Bounds from concavity in the extended Hubbard model on a chain with hexagons and six sites per cell at n = 1

Spin-½ electrons move on an infinite one-dimensional lattice with sites A, B, C, D, E and F in each cell. Each cell's bonds, with the far end's cell offset in brackets, are of three types:
  α: A–E, D–F
  β: B–C
  γ: B–E, B–F, B–A(1), D–B(1)
Coordination numbers are 2 for A, D, E and F, 5 for B, and 1 for C.

  H = Σ_bonds [−t T_ij + V q_i q_j] + Σ_sites (U/2) q_i²,

with T_ij = Σ_σ (c†_iσ c_jσ + h.c.) and q_i = n_i − 1. Here t = 1, V = 2 and U = 6. There is n = 1 electron per site, and e is the ground-state energy per site. What do energy bounds at other values of U prove about w = ⟨∂H/∂U⟩ per site, in any ground state at U = 6?

Bounds on e and w are rounded outwards (lower ones down, upper ones up). Gaps come from the printed numbers.

Here w = (1/3)⟨q_i² on A, D, E and F⟩ + (1/12)⟨q_i² on B⟩ + (1/12)⟨q_i² on C⟩, averaged over equivalent terms. The ground state at U = 6 is a trial state at any other U, so e(U) ≤ e(6) + (U − 6)w. A lower bound at a larger U therefore limits w from below, and one at a smaller U from above.

Lower bounds come from Anderson's argument. In a symmetry-averaged state equivalent terms have equal means, so one cell of H has the same mean as any cluster operator h with the same total coefficient for each type of term. That mean is at least the lowest level of h over all particle numbers. The equivalent sites are A ~ D ~ E ~ F. The coefficients are optimized on the sites A0 B0 C0 E0, and then on B0 C0 D0 F0 A1 B1 C1 E1, in 1 s a point. Sites are named by position, so B1 is site B of cell 1. Upper bounds are from matrix-product states of bond dimension up to 56. The gap between the two is given relative to the energy that the upper bound gains over uncorrelated sites, filled at random so as to minimize just the on-site terms. These have energy 0.

At U = 6, with sites numbered from 1 as listed, the coefficients on four sites round to
  h = −2 T_14 − T_23 − 4 T_24 + 0.22 q_1² + 11.78 q_4² + 3 q_2² + 3 q_3² + 4 q_1 q_4 + 2 q_2 q_3 + 8 q_2 q_4.
With 0, 1, 2, … electrons the lowest levels are about 32.00, 6.72, −2.82, −6.236, −6.236, −6.236, −2.82, 6.72, 32.00. The proved minimum gives e ≥ −6.2360/6 ≥ −1.040.

At U = 12, the coefficients on four sites round to
  h = −2 T_14 − T_23 − 4 T_24 − 0.06 q_1² + 24.06 q_4² + 6 q_2² + 6 q_3² + 4 q_1 q_4 + 2 q_2 q_3 + 8 q_2 q_4.
The levels are about 50.00, 13.05, 2.71, −3.074, −3.078, −3.074, 2.71, 13.05, 50.00. The proved minimum gives e ≥ −3.0777/6 ≥ −0.513.

The table's other lower bounds, including all those on 8 sites, come from separate certificates that are not shown. Unless stated otherwise, what follows uses the better lower bound in each row.
U | lower bound, 4 sites | lower bound, 8 sites | upper bound | gap
0 | −2.856 | −2.662 | – | –
1.5 | −2.214 | −1.984 | – | –
3 | −1.696 | −1.370 | −1.233 | 11%
4.5 | −1.307 | −1.011 | – | –
6 | −1.040 | −0.774 | −0.597 | 30%
9 | −0.703 | −0.506 | – | –
12 | −0.513 | −0.369 | −0.285 | 29%
18 | −0.324 | −0.236 | – | –
24 | −0.235 | −0.173 | – | –

The chords from U = 6 are:
  to 0: w ≤ (−0.597 + 2.662)/6 ≤ 0.345
  to 1.5: w ≤ (−0.597 + 1.984)/4.5 ≤ 0.309
  to 3: w ≤ (−0.597 + 1.370)/3 ≤ 0.258
  to 4.5: w ≤ (−0.597 + 1.011)/1.5 ≤ 0.276
  to 9: w ≥ (−0.506 + 0.597)/3 ≥ 0.030
  to 12: w ≥ (−0.369 + 0.597)/6 ≥ 0.038
  to 18: w ≥ (−0.236 + 0.597)/12 ≥ 0.030
  to 24: w ≥ (−0.173 + 0.597)/18 ≥ 0.023
So 0.038 ≤ w ≤ 0.258, from U = 12 and 3. The trial state has 0.100 (uncertified). With four sites the range is 0.022 to 0.360. The short chord to 9 is not the best, and over so small a step the gap 0.177 amounts to 0.059 in w.

At U = 3 the best chords go to 6 and 0: w ≥ (−0.774 + 1.233)/3 ≥ 0.153 and w ≤ (−1.233 + 2.662)/3 ≤ 0.477, against 0.414 in the trial state.
At U = 12 the best chords go to 24 and 9: w ≥ (−0.173 + 0.285)/12 ≥ 0.009 and w ≤ (−0.285 + 0.506)/3 ≤ 0.074, against 0.026 in the trial state.
Thus w falls by at least 0.079 from U = 3 to 12. Concavity also fills in the table: e(7.5) is at least the average of −0.774 and −0.506, so at least −0.640, and at most −0.597 + 1.5 × (0.258) ≤ −0.210.